C–H stretches of nitromethane with 3 quanta

In nitromethane (SMILES C[N+](=O)[O-]), take 3 C–H bonds that share their C atom, and no other motion. With Δrᵢ a bond's extension and Morse parameters a = (1.91, 1.91, 1.92) Å⁻¹, let xᵢ = aᵢΔrᵢ ∈ ℝ, pᵢ = −i∂/∂xᵢ and yᵢ = 1 − exp(−xᵢ). Masses, angles and B3LYP/def2-SVP force constants, rounded, give in cm⁻¹

H = 66.1(p₁² + p₂²) + 66.8p₃² − 3.97p₁p₂ − 3.57(p₁p₃ + p₂p₃) + 38300(y₁² + y₂²) + 37100y₃² − 30y₁y₂ + 100(y₁y₃ + y₂y₃).

With eigenvalues E₀ ≤ E₁ ≤ … counted by multiplicity, enclose the cluster E₁₀ to E₁₉, in which the bonds share 3 quanta. All claims are about this model, not about experiment.

Bounds, including derived ones and the highest Ritz value, are rounded outwards (lower ones down, upper ones up), and the fraction paid for each cross term is rounded up. Percentages come from the printed numbers.

Uncoupled, the Morse levels are 3182.219(v + ½) − 66.1(v + ½)² for bonds 1, 2 and 3148.511(v + ½) − 66.8(v + ½)² for bond 3. In products of those states the cluster's diagonal energies are 13460.4 for |300⟩, |030⟩; 13724.7 for |210⟩, |120⟩; 13690.2 for |201⟩, |021⟩; 13822.4 for |111⟩; 13653.8 for |102⟩, |012⟩; 13351.3 for |003⟩. Moving one quantum gives elements such as ⟨300|H|210⟩ = −73.4, ⟨300|H|201⟩ = −61.2, ⟨210|H|201⟩ = −37.9, ⟨210|H|120⟩ = −84.9 and ⟨210|H|111⟩ = −51.8; for harmonic bonds 1 and 2 with a single quantum it would be −1.985·24.07 − 15/24.07 = −48.4, where 24.07 is √(38300/66.1). The eigenvalues of this block are the usual local-mode estimate, and are not bounds.

To count levels, pay for each cross term out of its two squares (2|ab| ≤ a² + b²). That leaves (0.942, 0.942, 0.946) of the pᵢ² terms and (0.997, 0.997, 0.996) of the yᵢ² terms, so H is at least a sum of Morse oscillators with levels 3083.920(v + ½) − 62.2662(v + ½)² for bonds 1, 2 and 3056.190(v + ½) − 63.1928(v + ½)² for bond 3. It gives E₁₀ ≥ 12975.3, which is 342 too low. But it has just 20 states with at most 3 quanta, and the lowest of the others, |004⟩, proves E₂₀ ≥ 15525.9.

That is 1639 above the highest Ritz value in those 20 products, 13887.10, so Temple's inequality, with that Ritz vector's variance, gives E₁₉ ≥ 13878.75. For the other levels it would divide by spacings inside the cluster. Lehmann's method needs only the outer gap: if (H − λ)(H − 15525.9) is negative on a j-dimensional space, then E_(20−j) > λ. The table gives the distance between Lehmann's and Ritz's bounds before rounding (but with their floating-point margins), for three levels and for the widest in the cluster, which is also given relative to the cluster's spread of 567.

quanta in the basis | functions | E₀ | E₁₀ | E₁₉ | widest | widest/spread | time
≤ 3 | 20 | 0.0037 | 9.6 | 8.3 | 15 | 2.6% | 40 ms
≤ 5 | 56 | 4.3×10⁻⁵ | 1.5 | 1.2 | 1.9 | 0.34% | 80 ms
≤ 7 | 120 | 1.5×10⁻⁶ | 0.026 | 0.022 | 0.030 | 0.0053% | 200 ms
≤ 9 | 220 | 8.5×10⁻⁷ | 0.00098 | 0.00056 | 0.0010 | 0.00018% | 800 ms

The best enclosures are 4705.83526 ≤ E₀ ≤ 4705.83528 and the following. The last column is the Ritz state's weight on products with all quanta in one bond, uncertified.

level | enclosure | block's eigenvalue | which is | weight
E₁₀ | [13317.2285, 13317.2296] | 13320.51 | too high | 0.87
E₁₁ | [13401.3279, 13401.3290] | 13405.04 | too high | 0.74
E₁₂ | [13424.6659, 13424.6670] | 13428.06 | too high | 0.88
E₁₃ | [13553.7676, 13553.7687] | 13557.54 | too high | 0.25
E₁₄ | [13632.6050, 13632.6059] | 13635.92 | too high | 0.06
E₁₅ | [13652.8755, 13652.8764] | 13656.30 | too high | 0.11
E₁₆ | [13742.1646, 13742.1654] | 13744.25 | too high | 0.02
E₁₇ | [13764.3793, 13764.3801] | 13766.34 | too high | 0.04
E₁₈ | [13829.1637, 13829.1643] | 13831.15 | too high | 0.02
E₁₉ | [13884.6876, 13884.6883] | 13886.90 | too high | 0.01

The same calculation encloses the lower clusters. The lowest 3 levels of a cluster span [140.42, 140.43] with 1 quantum, [108.37, 108.38] with 2 and [107.43, 107.44] with 3. So for these C–H bonds the span provably shrinks from 1 to 3 quanta.

Gaps and ratios use the printed bounds unless stated. Intermediate decimals and uncertified values are each rounded from full precision.